Cluster expansion of a lattice gas on the tetragonal lattice of chains: how to share the energy among clusters

The infinite tetragonal lattice of chains consists of the integer points (x, y, z), with metric R² = 3x² + 3y² + z². Each site has an occupation n = 0 or 1, and H = Σ V nᵢnⱼ + Σ W nᵢnⱼnₖ + Σ Y nᵢnⱼnₖnₗ − Σ μ nᵢ, counting each pair once, with couplings labelled by symmetry class. W acts on every image of the straight row (0,0,0), (0,0,1), (0,0,2) (1 per site). Y acts on every image of the rectangle (0,0,0), (1,0,0), (0,0,1), (1,0,1) (2 per site).

class | R² | example | pairs per site
1 | 1 | (0,0,0) to (0,0,1) | 1
2 | 3 | (0,0,0) to (1,0,0) | 2
3′ | 4 | (0,0,0) to (0,0,2), Δz = ±2 | 1

Bound the ground-state energy per site, E₀, for (V₁, V₂, V₃′, W, Y, μ) = (4, 1, 1, −1, 1, 17), (6, −4, 2, 2, 2, 13) and (4, 2, 4, 1, 1, 17).

With spatial averages θ = ⟨n⟩, P = ⟨nᵢnⱼ⟩, T = ⟨nᵢnⱼnₖ⟩ and U = ⟨nᵢnⱼnₖnₗ⟩, the energy per site is E = V₁P₁ + 2V₂P₂ + V₃′P₃′ + WT + 2YU − μθ. If a cluster's energy ε averages to E over its symmetry images, then E₀ ≥ min ε. Equal shares divide each coefficient by the number of such terms in the cluster. Optimized shares, from a linear program, move weight between terms that are congruent under the lattice's symmetries. Consistent marginals also allow differences of congruent products that are not in H, which average to zero too. Every bound is checked exactly on all states. The clusters need not be nested, and a site's letter also stands for its value.

sites | cluster | terms in θ, P₁, P₂, P₃′, T, U | states up to symmetry
6 | a (0,0,0), b (1,0,0), c (0,0,1), d (1,0,1), e (0,0,2), f (1,0,2) | 6, 4, 3, 2, 2, 2 | 24
8 | a (0,0,−1), b (1,0,−1), c (0,0,0), d (1,0,0), e (0,0,1), f (1,0,1), g (0,0,2), k (1,0,2) | 8, 6, 4, 4, 4, 3 | 76
12 | a (0,0,0), b (1,0,0), c (0,1,0), d (1,1,0), e (0,0,1), f (1,0,1), g (0,1,1), k (1,1,1), l (0,0,2), m (1,0,2), o (0,1,2), p (1,1,2) | 12, 8, 12, 4, 4, 8 | 378
13 | a (0,0,−1), b (0,−1,0), c (−1,0,0), d (0,0,0), e (1,0,0), f (0,1,0), g (0,−1,1), k (−1,0,1), l (0,0,1), m (1,0,1), o (0,1,1), p (0,0,2), r (0,0,3) | 13, 8, 8, 3, 3, 4 | 1760

The 6-site cluster can be checked by hand. The table below lists its states up to symmetry, with their sums of the terms in θ, P₁, P₂, P₃′, T, U, and their energies.
For (4, 1, 1, −1, 1, 17), equal shares for (θ, P₁, P₂, P₃′, T, U) are (−17/6, 1, 2/3, 1/2, −1/2, 1), which gives ε₁ ≥ −31/3. Adding (5/12)(ab + ef) − (5/6)cd, which averages to 0, gives ε₁′ ≥ −19/2.
For (6, −4, 2, 2, 2, 13), equal shares are (−13/6, 3/2, −8/3, 1, 1, 2), which gives ε₂ ≥ −12. Adding (1/2)(a + b + e + f) − (c + d), which averages to 0, gives ε₂′ ≥ −10.
For (4, 2, 4, 1, 1, 17), equal shares are (−17/6, 1, 4/3, 2, 1/2, 1), which gives ε₃ ≥ −8. Adding −(1/4)(ab + ef) + (1/2)cd, which averages to 0, gives ε₃′ ≥ −15/2.

abcdef | sums of its terms | 6ε₁ | 12ε₁′ | 6ε₂ | 6ε₂′ | 6ε₃ | 12ε₃′
000000 | 0, 0, 0, 0, 0, 0 | 0 | 0 | 0 | 0 | 0 | 0
000001 | 1, 0, 0, 0, 0, 0 | −17 | −34 | −13 | −10 | −17 | −34
000011 | 2, 0, 1, 0, 0, 0 | −30 | −55 | −42 | −36 | −26 | −55
000100 | 1, 0, 0, 0, 0, 0 | −17 | −34 | −13 | −19 | −17 | −34
000101 | 2, 1, 0, 0, 0, 0 | −28 | −56 | −17 | −20 | −28 | −56
000110 | 2, 0, 0, 0, 0, 0 | −34 | −68 | −26 | −29 | −34 | −68
000111 | 3, 1, 1, 0, 0, 0 | −41 | −77 | −46 | −46 | −37 | −77
001100 | 2, 0, 1, 0, 0, 0 | −30 | −70 | −42 | −54 | −26 | −46
001101 | 3, 1, 1, 0, 0, 0 | −41 | −92 | −46 | −55 | −37 | −68
001111 | 4, 2, 2, 0, 0, 1 | −42 | −89 | −54 | −60 | −34 | −65
010001 | 2, 0, 0, 1, 0, 0 | −31 | −62 | −20 | −14 | −22 | −44
010010 | 2, 0, 0, 0, 0, 0 | −34 | −68 | −26 | −20 | −34 | −68
010011 | 3, 0, 1, 1, 0, 0 | −44 | −83 | −49 | −40 | −31 | −65
010101 | 3, 2, 0, 1, 1, 0 | −39 | −78 | −9 | −9 | −24 | −48
010110 | 3, 1, 0, 0, 0, 0 | −45 | −90 | −30 | −30 | −45 | −90
010111 | 4, 2, 1, 1, 1, 0 | −52 | −99 | −38 | −35 | −33 | −69
011001 | 3, 0, 0, 1, 0, 0 | −48 | −96 | −33 | −33 | −39 | −78
011011 | 4, 1, 1, 1, 0, 0 | −55 | −105 | −53 | −50 | −42 | −87
011101 | 4, 2, 1, 1, 1, 0 | −52 | −114 | −38 | −44 | −33 | −60
011110 | 4, 2, 1, 0, 0, 0 | −52 | −114 | −50 | −56 | −48 | −90
011111 | 5, 3, 2, 1, 1, 1 | −53 | −111 | −46 | −49 | −30 | −57
110011 | 4, 0, 2, 2, 0, 0 | −54 | −98 | −72 | −60 | −28 | −62
110111 | 5, 2, 2, 2, 1, 0 | −62 | −114 | −61 | −55 | −30 | −66
111111 | 6, 4, 3, 2, 2, 2 | −54 | −108 | −42 | −42 | −12 | −24

For (4, 1, 1, −1, 1, 17), take vacancies only where 2x + 2y + z ≡ 0 mod 4 (4-site cell, space group I4/mmm). Its moments (θ, P₁, P₂, P₃′, T, U) are (3/4, 1/2, 1/2, 1/2, 1/4, 0), so E₀ ≤ −19/2. The table gives a lowest state of each cluster under equal shares, and its lower bounds. Gaps, in brackets, are relative to the ordering energy (a uniformly random configuration’s energy minus this one’s), −27/4 + 19/2 = 11/4. Consistent marginals gain nothing over optimized shares on these clusters.

sites | lowest state | equal | optimized
6 | 110111 | −31/3 (30%) | −19/2
8 | 11011011 | −119/12 (15%) | −19/2
12 | 111101101111 | −31/3 (30%) | −19/2
13 | 1110111101111 | −309/26 (87%) | −19/2

So E₀ = −19/2. On 6 sites equal shares pick 110111, which, averaged over the cluster's symmetries, gives ⟨cd⟩ = 0 but ⟨ab⟩ = 1, although these are congruent.

For (6, −4, 2, 2, 2, 13), take vacancies only where z ≡ 0 mod 3 (3-site cell, space group P4/mmm). Its moments are (2/3, 1/3, 2/3, 1/3, 0, 1/3), so E₀ ≤ −10. Gaps, in brackets, are relative to the ordering energy, −6 + 10 = 4. Consistent marginals gain nothing over optimized shares on these clusters.

sites | lowest state | equal | optimized
6 | 110011 | −12 (50%) | −10
8 | 11001111 | −137/12 (35%) | −10
12 | 111100001111 | −12 (50%) | −10
13 | 1111111101101 | −45/4 (31%) | −10

So E₀ = −10. On 6 sites equal shares pick 110011, which gives ⟨c⟩ = 0 but ⟨a⟩ = 1.

For (4, 2, 4, 1, 1, 17), take particles only where 2x + 2y + z ≡ 0, 1 mod 4 (4-site cell, space group I4/mmm). Its moments are (1/2, 1/4, 0, 0, 0, 0), so E₀ ≤ −15/2. Gaps, in brackets, are relative to the ordering energy, −21/4 + 15/2 = 9/4. Consistent marginals gain nothing over optimized shares on these clusters.

sites | lowest state | equal | optimized
6 | 011110 | −8 (22%) | −15/2
8 | 01101001 | −47/6 (15%) | −15/2
12 | 011011111001 | −8 (22%) | −15/2
13 | 1110111101111 | −309/26 (195%) | −15/2

So E₀ = −15/2.

The linear programs for the two largest clusters took 0.2 s on 12 sites and 2 s on 13 sites.